A moment bootstrap for the Hubbard model on the rectangular lattice at n = 1

Spin-½ electrons move on an infinite two-dimensional lattice. The bond vectors, in the lattice basis, are of two types:
  α (chains): (1,0), with t = 1
  β (between chains): (0,1), with t = 0.3
Each site has four bonds.

  H = −Σ_bonds t T_ij + Σ_sites (U/2) q_i²,

with T_ij = Σ_σ (c†_iσ c_jσ + h.c.) and q_i = n_i − 1. Here U = 2. There is n = 1 electron per site, and e is the ground-state energy per site. Which families of operators raise the lower bound on e most?

Bounds on e are rounded outwards (lower ones down, upper ones up). Gaps and percentages come from the rounded bounds.

For any operators O_a, the matrix ⟨O_a† O_b⟩ is positive semidefinite. The expectation values (moments) of a ground state averaged over the symmetries of H, particle–hole included, obey this. So the least energy of all symmetric moments that do, and that have the given density, is a lower bound, which a sum of squares certifies. Sites are named by position, so 10 is the site at (1,0). The equation of motion
  [c↑(11), H] = −[c↑(01) + c↑(21)] − 0.3 [c↑(10) + c↑(12)] + 2(n↓(11) − ½) c↑(11)
suggests which O to try.

Positive density matrices on single bonds, kept throughout, give e ≥ −2.14765. At that optimum the amplitudes g = ⟨c†_i↑ c_j↑⟩ around a site have Σg² = 4 × 0.491² ≈ 0.964, above Pauli's limit ⟨n↑⟩(1 − ⟨n↑⟩) = 0.500 × 0.500 ≈ 0.250. Operators are taken from windows: those of radius 0 to 2, counted in bonds, around the sites 00 10 20 hold 3, 11 and 23 sites. Taking as O every c_i and c†_i in the largest window gives −1.23374. That optimum has Σg² = 2 × 0.314² + 2 × 0.074² ≈ 0.208. The site is empty, spin up, spin down or doubly occupied with probabilities 0.0555, 0.4445, 0.4445 and 0.0555, for which Cauchy–Schwarz allows 0.4445(√0.0555 + √0.0555)² ≈ 0.099, so no state has these moments. Adding b_iσ = (2n_i,−σ − 1)c_iσ gives −0.95105. With windows of radius 0, 1 and 2 this bound is −1.57535, −0.97811 and −0.95105.

Upper bounds come from trial states. Uncorrelated sites, filled at random so as to minimize just the on-site terms, have energy 0. A Hartree–Fock state in a doubled cell (local spins up to 0.17, hardly any net spin) gives e ≤ −0.81199. Separate strips holding 3/4 of the bonds, in matrix-product states of bond dimension 120, give e ≤ −0.85172. A gap is the distance from a lower bound to −0.85172, relative to the energy 0.85172 gained over the uncorrelated sites.

Each round now tries every remaining family and keeps the best. One-site operators fill the window of radius 2, and the others that of radius 1, which has 14 bonds. Here a pair i, j is a bond; a triple i, j, k is any three connected sites; l is two bonds from i; S is the spin. Adjoints and all spin components are included. The 4-site ρ is the density matrix of the sites 00 01 10 11. Trials above a size limit were skipped. Each entry is the rise of the rounded lower bound, in percent of the distance 0.09933 from −0.95105 to the upper bound, and 0 stands for anything under 0.05.
family | new moments at first | round 1 | round 2 | round 3 | round 4 | round 5 | round 6
{n_i, n_i², S_i, c†_i c_j} | 157 | 0 | 0 | 0 | 0.1 | 0.1 | 0.1
{c_i c_i, c_i c_j} | 58 | 0 | 0 | 0 | 0 | 0 | 0
q_i c_j | 76 | 5.5 | 0.8 | 1.0 | 0.3 | 0.7 | kept
S_i c_j | 98 | 15.3 | kept | kept | kept | kept | kept
c†_i c_j c_j | 75 | 2.1 | 0.4 | 0.8 | 0.3 | 0.5 | 0.6
S_i S_j | 48 | 0 | 0 | 0 | 0 | 0 | 0
{c†_i b_j, b†_i b_j} | 258 | 0 | 0 | 0 | 0 | 0 | 0
S_i b_j | 98 | 9.9 | 5.6 | 7.4 | kept | kept | kept
c†_i c_j c_k | 1096 | 4.1 | 5.2 | not tried | not tried | not tried | not tried
c_i c_j c_k | 183 | 0 | 0 | 0 | 0 | 0 | 0
q_i c_l | 129 | 1.7 | 2.2 | 0.7 | 0.8 | kept | kept
S_i c_l | 178 | 7.8 | 7.3 | kept | kept | kept | kept
4-site ρ | 160 | 0 | 0.3 | 0 | 0 | 0 | 0
Most of what q_i c_j offered in round 1 is also supplied by S_i c_j.

In the ladder each row adds to those above it. The last columns are some uncertified means at one optimum. Sums and limits use their unrounded values.
added | moments | largest matrix | seconds for this solve alone | lower bound | gap | q_i² | T_ij on α | T_ij on β | S_i·S_j on α | S_i·S_j on β | Σg² | its Cauchy–Schwarz limit
bonds only | 13 | 4 | <0.1 | −2.14765 | 152% | 0.406 | 1.964 | 1.964 | −0.446 | −0.446 | 0.964 | 0.241
c_i | 22 | 23 | <0.1 | −1.23374 | 45% | 0.111 | 1.256 | 0.294 | −0.667 | −0.306 | 0.208 | 0.099
b_i | 44 | 46 | <0.1 | −0.95105 | 12% | 0.303 | 1.183 | 0.235 | −0.393 | −0.180 | 0.182 | 0.211
S_i c_j | 142 | 74 | 0.1 | −0.93589 | 9.9% | 0.331 | 1.195 | 0.242 | −0.242 | −0.031 | 0.186 | 0.222
S_i c_l | 394 | 114 | 0.7 | −0.92864 | 9.0% | 0.340 | 1.196 | 0.241 | −0.234 | −0.012 | 0.186 | 0.224
S_i b_j | 659 | 142 | 2 | −0.92128 | 8.2% | 0.351 | 1.200 | 0.241 | −0.236 | −0.013 | 0.187 | 0.228
q_i c_l | 981 | 182 | 3 | −0.92046 | 8.1% | 0.352 | 1.200 | 0.241 | −0.234 | −0.013 | 0.187 | 0.228
q_i c_j | 1173 | 210 | 5 | −0.91981 | 8.0% | 0.353 | 1.200 | 0.241 | −0.232 | −0.012 | 0.187 | 0.228
c†_i c_j c_j | 1453 | 238 | 7 | −0.91918 | 7.9% | 0.354 | 1.200 | 0.241 | −0.231 | −0.013 | 0.187 | 0.229
A spin with four neighbours has Σ_j S_i·S_j ≥ −1.5. In the row 'b_i', a site holds a spin with probability 0.698, which allows −1.047, yet the sum is −1.147. The later rows respect this to 0.01.

From the bound −0.91918 after round 6, leaving out c_i costs 0.06530; b_i costs 0.04054; S_i c_l costs 0.00640; S_i c_j costs 0.00359; S_i b_j costs 0.00186; q_i c_l costs 0.00130; q_i c_j costs 0.00083; c†_i c_j c_j costs 0.00063.

The gap 0.06746 of the best bound splits among the terms of H by the difference of their uncertified means:
term | coefficient per site | mean in the bound | in the best trial state | part of the gap
q_i² | 1 | 0.3537 | 0.3484 | −0.0053
T_ij on α bonds | −1 | 1.2004 | 1.1738 | 0.0266
T_ij on β bonds | −0.3 | 0.2415 | 0.0878 | 0.0461
These approximate parts add up to 0.0674.

Result: −0.91918 ≤ e ≤ −0.85172, a gap of 7.9%. The best mean-field energy found, −0.81199, is too high by 0.03973 to 0.10719.